A quantum dot of 16 unit cubes in three layers

Layer 1:
· A · ·
B C D ·
E F G ·
H · · ·

Layer 2:
· · I ·
· J K L
M N O ·
· · · ·

Layer 3:
· · · ·
· · · ·
· · P ·
· · · ·

Layers are stacked along z, with x to the right and y up the page. Bound the lowest eigenvalue λ of the continuum −∇² in the union of A to P, with ψ = 0 on its surface. Is the seven-point finite-difference eigenvalue a bound here?

Bounds are rounded outwards (lower ones down, upper ones up). Gaps come from the printed bounds.

Enlarging the dot lowers λ, so the enclosing 4×4×3 box gives λ ≥ π²(1/16 + 1/16 + 1/9) ≥ 2.330. The ball of the same volume 16, with a radius just under 1.5632, lies lower too (Faber–Krahn), so λ ≥ π²/1.5632² ≥ 4.038. Along a wall-to-wall chord of length ℓ, the kinetic energy is at least π²/ℓ² per unit probability. Summed over the axis-parallel chords through a point, 1/ℓ² is 1/9 + 1/9 + 1/9 = 1/3 in O; 1/9 + 1/9 + 1/4 = 17/36 in C, E, F, G and K; 1/9 + 1/4 + 1/4 = 11/18 in D, J and N; 1/9 + 1/9 + 1 = 11/9 in B; 1/9 + 1/4 + 1 = 49/36 in M; 1/9 + 1 + 1 = 19/9 in A, H, I, L and P. So λ ≥ π²/3 ≥ 3.289.

A plane section, which costs at least its own lowest level (certified separately), can replace two of the chords. Each cube then pays for its section and for the chord normal to it.

normal | sections and their lower bounds | a cheapest cube | λ ≥
x | DGIKOP 4.47; ACFJN 4.69; BEHM 8.10; L 19.73 | D: 4.47 + π²/9 | 5.56
y | EFGMNOP 3.47; BCDJKL 4.49; A, H, I 19.73 | E: 3.47 + π²/9 | 4.56
z | ABCDEFGH 3.20; IJKLMNO 4.16; P 19.73 | G: 3.20 + π²/9 | 4.29

The inscribed 2×2×2 box CDFGJKNO gives λ ≤ 3π²/4 ≤ 7.403. A better trial state mixes the normalized ground states of four boxes, each extended by zero: u₁ on CDFGJKNO (2×2×2, level 7.403), u₂ on BCDEFG (3×2×1, level 13.44), u₃ on EFGMNO (3×1×2, level 13.44) and u₄ on IKO (1×3×1, level 20.84). Where they overlap, (∫uᵢuⱼ, ∫∇uᵢ·∇uⱼ) is (0.486, 2.94) for u₁u₂ and u₁u₃; (0.291, 1.77) for u₁u₄; (0.360, 2.18) for u₂u₃; (0.0769, 0.359) for u₃u₄. These are rounded to the safe side, and ψ = 20u₁ + 2u₂ + 2u₃ + u₄ has ∫ψ² ≥ 501.5876 and ∫|∇ψ|² ≤ 3649.636, so λ ≤ 7.277.

Hersch's method gives each shared face its own number p, and adds p∫ψ² over that face to the energy on one side and −p∫ψ² on the other, which changes nothing in total. Each cube then separates into intervals with these Robin coefficients at their ends (∞ at walls), and λ is at least the lowest cube's level. The table gives each interval's two coefficients and its ground state, with rounded constants and coordinates measured within the cube, and adds up the exact levels, each rounded down.

cube | x ends: ground state | y | z | level ≥
A | (∞, ∞): sin(πx) | (−3.6, ∞): sinh(3.59(1−y)) | (∞, ∞): sin(πz) | 9.86 − 12.93 + 9.86 = 6.79
B | (∞, −2.2): sinh(2.14x) | (−0.6, ∞): sin(1.05(1−y)) | (∞, ∞): sin(πz) | −4.58 + 1.10 + 9.86 = 6.38
C | (2.2, 0.3): sin(1.28x + 0.53) | (−0.1, 3.6): sin(1.17(1−y) + 0.31) | (∞, 0.5): sin(1.84z) | 1.62 + 1.37 + 3.37 = 6.36
D | (−0.3, ∞): sin(1.35(1−x)) | (0.2, ∞): sin(1.69(1−y)) | (∞, −0.4): sin(1.26z) | 1.82 + 2.85 + 1.59 = 6.26
E | (∞, −1.1): sinh(0.553x) | (3.6, 0.6): sin(1.54y + 0.40) | (∞, 1.1): sin(2.06z) | −0.31 + 2.36 + 4.24 = 6.29
F | (1.1, 0.3): cos(1.07x − 0.80) | (∞, 0.1): sin(1.63y) | (∞, 0): sin(πz/2) | 1.14 + 2.66 + 2.46 = 6.26
G | (−0.3, ∞): sin(1.35(1−x)) | (∞, −0.2): sin(1.43y) | (∞, 0): sin(πz/2) | 1.82 + 2.05 + 2.46 = 6.33
H | (∞, ∞): sin(πx) | (∞, −3.6): sinh(3.59y) | (∞, ∞): sin(πz) | 9.86 − 12.93 + 9.86 = 6.79
I | (∞, ∞): sin(πx) | (−3.6, ∞): sinh(3.59(1−y)) | (∞, ∞): sin(πz) | 9.86 − 12.93 + 9.86 = 6.79
J | (∞, 0.1): sin(1.63x) | (−0.1, ∞): sin(1.50(1−y)) | (−0.5, ∞): sin(1.17(1−z)) | 2.66 + 2.26 + 1.35 = 6.27
K | (−0.1, 3.6): sin(1.17(1−x) + 0.31) | (0.1, 3.6): sin(1.30(1−y) + 0.35) | (0.4, ∞): sin(1.79(1−z)) | 1.37 + 1.69 + 3.20 = 6.26
L | (−3.6, ∞): sinh(3.59(1−x)) | (∞, ∞): sin(πy) | (∞, ∞): sin(πz) | −12.93 + 9.86 + 9.86 = 6.79
M | (∞, −1.9): sinh(1.80x) | (∞, ∞): sin(πy) | (−1.1, ∞): sinh(0.553(1−z)) | −3.24 + 9.86 − 0.31 = 6.31
N | (1.9, 0): cos(1.06(1−x)) | (∞, 0.1): sin(1.63y) | (0, ∞): cos(πz/2) | 1.12 + 2.66 + 2.46 = 6.24
O | (0, ∞): cos(πx/2) | (∞, −0.1): sin(1.50y) | (0, 3.6): cos(1.24z) | 2.46 + 2.26 + 1.53 = 6.25
P | (∞, ∞): sin(πx) | (∞, ∞): sin(πy) | (−3.6, ∞): sinh(3.59(1−z)) | 9.86 + 9.86 − 12.93 = 6.79

Hence λ ≥ 6.24, set by N, which beats the planes' 5.56. Subdividing tightens this. Each row below uses the optimal p on its grid for the lower bound, and Rayleigh–Ritz with piecewise triquadratic functions for the upper one. Graded parts grow as 1:3:5 from both ends.

parts per side | numbers p | functions | lower | upper | gap/upper | time
1 | 22 | 47 | 6.30 | 6.87 | 8.3% | 10 ms
2 equal | 280 | 655 | 6.44 | 6.75 | 4.6% | 60 ms
4 equal | 2656 | 6623 | 6.56 | 6.72 | 2.4% | 0.9 s
4 graded | 2656 | 6623 | 6.609 | 6.705 | 1.4% | 0.9 s
6 graded | 9432 | 24047 | 6.649 | 6.698 | 0.73% | 8.8 s

On a box, the seven-point Laplacian always underestimates λ. On this region it gives, in floating point:

spacing | inner points | eigenvalue | verdict
1/2 | 47 | 6.729 | too high
1/3 | 233 | 6.792 | too high
1/4 | 655 | 6.790 | too high
1/6 | 2591 | 6.768 | too high
1/8 | 6623 | 6.751 | too high

So it is not a lower bound here.